Slowest relaxation of partner exchange among dimers of three kinds of atom

N particles react by
A + C ⇌ 2B, k = 4 forward, 2 back
A + E ⇌ B + D, k = 6 forward, 2 back
A + F ⇌ 2D, k = 9 forward, 6 back
B + E ⇌ C + D, k = 3 forward, 2 back
B + F ⇌ D + E, k = 1 forward, 2 back
C + F ⇌ 2E, k = 3 forward, 9 back
at rates k·nn′/N, or k·n(n − 1)/N for like reactants. Bound the master equation's least nonzero decay rate Δ, over all compositions, as N → ∞.

All bounds are rounded outwards (lower ones down, upper ones up).

Write dp/dt = −Hp/N. Detailed balance holds at A:B:C:D:E:F = 2:2:1:3:1:3, so H is similar to a sum of positive terms hᵢⱼ, one for each pair of particles. It conserves n(B) + 2n(C) + n(E) and n(B) + 2n(C) − n(D) − 2n(F). Two particles: H = [[4,−4], [−4,4]] on AC,BB; H = [[6,−2], [−6,2]] on AE,BD; H = [[9,−12], [−9,12]] on AF,DD; H = [[3,−2], [−3,2]] on BE,CD; H = [[1,−2], [−1,2]] on BF,DE; H = [[3,−18], [−3,18]] on CF,EE; and H = 0 on any other pair. So a pair term has norm 21.

Upper bounds. The fractions obey a′ = −4ac − 6ae − 9af + 2b² + 2bd + 6d², b′ = 8ac + 6ae − 4b² − 2bd − 3be − bf + 2cd + 2de, c′ = −4ac + 2b² + 3be − 2cd − 3cf + 9e², d′ = 6ae + 18af − 2bd + 3be + bf − 2cd − 12d² − 2de, e′ = −6ae + 2bd − 3be + bf + 2cd + 6cf − 2de − 18e², f′ = −9af − bf − 3cf + 6d² + 2de + 9e². Near an equilibrium, linear observables are eigenfunctions up to an error of order 1/√N, so each nonzero eigenvalue x of the linearized dynamics is at least Δ. Among the species present, its matrix is minus the Jacobian. For absent species it is instead minus the rate matrix of one such particle in that background, which counts as lost when a reaction leaves two of them. A search for equilibria with low x gave these examples. By composition A:B:C:D:E:F,
0:0:1:0:0:0 has [[4,0,0,0,0,0], [0,0,0,0,0,0], [0,0,0,0,0,0], [0,0,0,2,0,0], [0,0,0,0,0,0], [0,0,0,0,0,3]], x³(x − 2)(x − 3)(x − 4) = 0, so Δ ≤ 2.
0:0:0:0:0:1 has [[9,0,0,0,0,0], [0,1,0,0,0,0], [0,0,3,0,0,0], [0,0,0,0,0,0], [0,0,0,0,0,0], [0,0,0,0,0,0]], x³(x − 1)(x − 3)(x − 9) = 0, so Δ ≤ 1.
1:6:18:0:0:0 has [[72,−24,4,0,0,0], [−144,48,−8,0,0,0], [72,−24,4,0,0,0], [0,0,0,48,−24,0], [0,0,0,−48,24,0], [0,0,0,0,0,69]]/25, x³(25x − 69)(25x − 72)(25x − 124) = 0, so Δ ≤ 69/25.
1:0:0:9:0:54 has [[486,0,0,−108,0,9], [0,72,0,0,−24,0], [0,0,184,0,0,0], [−972,0,0,216,0,−18], [0,−72,0,0,24,0], [486,0,0,−108,0,9]]/64, x³(2x − 3)(8x − 23)(64x − 711) = 0, so Δ ≤ 3/2.
0:0:1:0:6:108 has [[1012,0,0,0,0,0], [0,126,0,−14,0,0], [0,0,324,0,−108,3], [0,−126,0,14,0,0], [0,0,−648,0,216,−6], [0,0,324,0,−108,3]]/115, x³(23x − 28)(115x − 543)(5x − 44) = 0, so Δ ≤ 28/23.
32:8:1:288:24:1728 has [[15700,−608,128,−3472,192,288], [−152,2440,−832,−34,−744,8], [4,−104,5888,2,−456,3], [−31248,−1224,576,6978,360,−584], [144,−2232,−10944,30,1656,−14], [15552,1728,5184,−3504,−1008,299]]/2081, so Δ ≤ 1.525.

Lower bounds. H² sums products of pair terms that coincide (≥ 0), share one particle (T) or are disjoint (R ≥ 0). If T + tR ≥ κH for n particles and some fixed t, averaging over the n-subsets of N particles gives T + tR(n − 3)/(N − 3) ≥ κH(N − 2)/(n − 2). For large N the left side is at most H², so Δ ≥ κ/(n − 2). For n = 3, κ is the least generalized eigenvalue away from the zero mode. On the worst classes of connected states on which H acts, leaving out repeated spectra:
AAC,ABB: H = [[8,−4], [−8,4]], T = [[32,−16], [−32,16]], κ = 4
AAE,ABD: H = [[12,−2], [−12,2]], T = [[72,−12], [−72,12]], κ = 6
ABC,BBB: H = [[4,−12], [−4,12]], T = [[32,−96], [−32,96]], κ = 8
ABE,ACD,BBD: H = [[9,−2,−4], [−3,6,−4], [−6,−4,8]], T = [[48,−4,−28], [−6,16,−12], [−42,−12,40]], 2κ² − 17κ + 31 = 0, κ = (17 − √41)/4
ABF,ADE,BDD: H = [[10,−2,−12], [−1,8,−4], [−9,−6,16]], T = [[18,42,−52], [21,36,−52], [−39,−78,104]], 13κ² − 98κ − 39 = 0, κ = (49 − 2√727)/13
ACE,BBE,BCD: H = [[10,−4,−2], [−4,10,−2], [−6,−6,4]], T = [[48,−36,−4], [−36,66,−10], [−12,−30,14]], 7κ² − 71κ + 156 = 0, κ = (71 − √673)/14
ACF,AEE,BBF,BDE,CDD: H = [[16,−18,−4,0,−12], [−3,30,0,−2,0], [−4,0,6,−2,0], [0,−12,−2,7,−4], [−9,0,0,−3,16]], T = [[150,−450,−56,80,−132], [−75,504,16,−58,44], [−56,96,18,−20,56], [80,−348,−20,52,−72], [−99,198,42,−54,104]], 287κ⁴ − 7755κ³ + 40399κ² + 12681κ − 48204 = 0, κ = −1.124
AEF,BDF,DDE: H = [[15,−2,−12], [−6,3,−4], [−9,−1,16]], T = [[108,−8,−112], [−24,6,8], [−84,2,104]], 11κ² − 106κ + 152 = 0, κ = (53 − √1137)/11
BCE,CCD: H = [[3,−4], [−3,4]], T = [[6,−8], [−6,8]], κ = 2
BCF,BEE,CDE: H = [[4,−18,−2], [−3,24,−2], [−1,−6,4]], T = [[6,−114,26], [−19,234,−40], [13,−120,14]], 7κ² − 66κ − 127 = 0, κ = (33 − √1978)/7
BEF,CDF,DEE: H = [[4,−2,−4], [−3,5,−18], [−1,−3,22]], T = [[8,4,−56], [6,12,−96], [−14,−16,152]], 7κ² − 56κ + 36 = 0, κ = (28 − 2√133)/7
BFF,DEF: H = [[2,−2], [−2,2]], T = [[2,−2], [−2,2]], κ = 1
CCF,CEE: H = [[6,−18], [−6,18]], T = [[18,−54], [−18,54]], κ = 3
That proves nothing.
For n = 4, t = 1, κ is the least generalized eigenvalue away from the zero mode. On the worst classes of connected states on which H acts, leaving out repeated spectra:
ACCF,ACEE,BBCF,BBEE,BCDE,CCDD: H = [[23,−18,−4,0,0,−12], [−6,34,0,−4,−2,0], [−8,0,9,−18,−2,0], [0,−4,−3,34,−2,0], [0,−12,−2,−12,9,−8], [−9,0,0,0,−3,20]], T + R = [[398,−648,−96,144,80,−264], [−216,798,40,−216,−62,88], [−192,240,70,−372,6,112], [48,−216,−62,780,−62,16], [160,−372,6,−372,110,−192], [−198,198,42,36,−72,240]], κ = −0.5559
BCCF,BCEE,CCDE: H = [[7,−18,−2], [−6,24,−4], [−1,−6,6]], T + R = [[30,−168,52], [−56,300,−88], [26,−132,36]], 5κ² − 67κ − 34 = 0, κ = (67 − √5169)/10
That proves nothing.

Lower bounds on Δ as n grows. Knabe's version uses only the n-particle gap ε and the pair term's norm, and the other columns are κ/(n − 2):
n | largest matrix | gap ε of H ≥ | Knabe (ε − 21)/(n − 2) | t = 0 | t = 1 | t = 100 | seconds
3 | 5 | 4 | none | fails (≈ −1.6) | fails (≈ −1.6) | fails (≈ −1.6) | 0.06
4 | 6 | 5 | none | fails (≈ −0.59) | fails (≈ −0.28) | fails (≈ −0.24) | 0.09
5 | 9 | 6 | none | fails (≈ −0.040) | 0.285 | 0.442 | 0.3
7 | 18 | 8 | none | 0.554 | 0.945 | 1 | 0.8
10 | 40 | 11 | none | 1 | 1 | 1 | 3

So Δ = 1 exactly. A worst state (uncertified) at n = 10, t = 100 has mean composition ≈0:8:≈0:2:2:88%, against 0:0:0:0:0:100% for the best equilibrium above.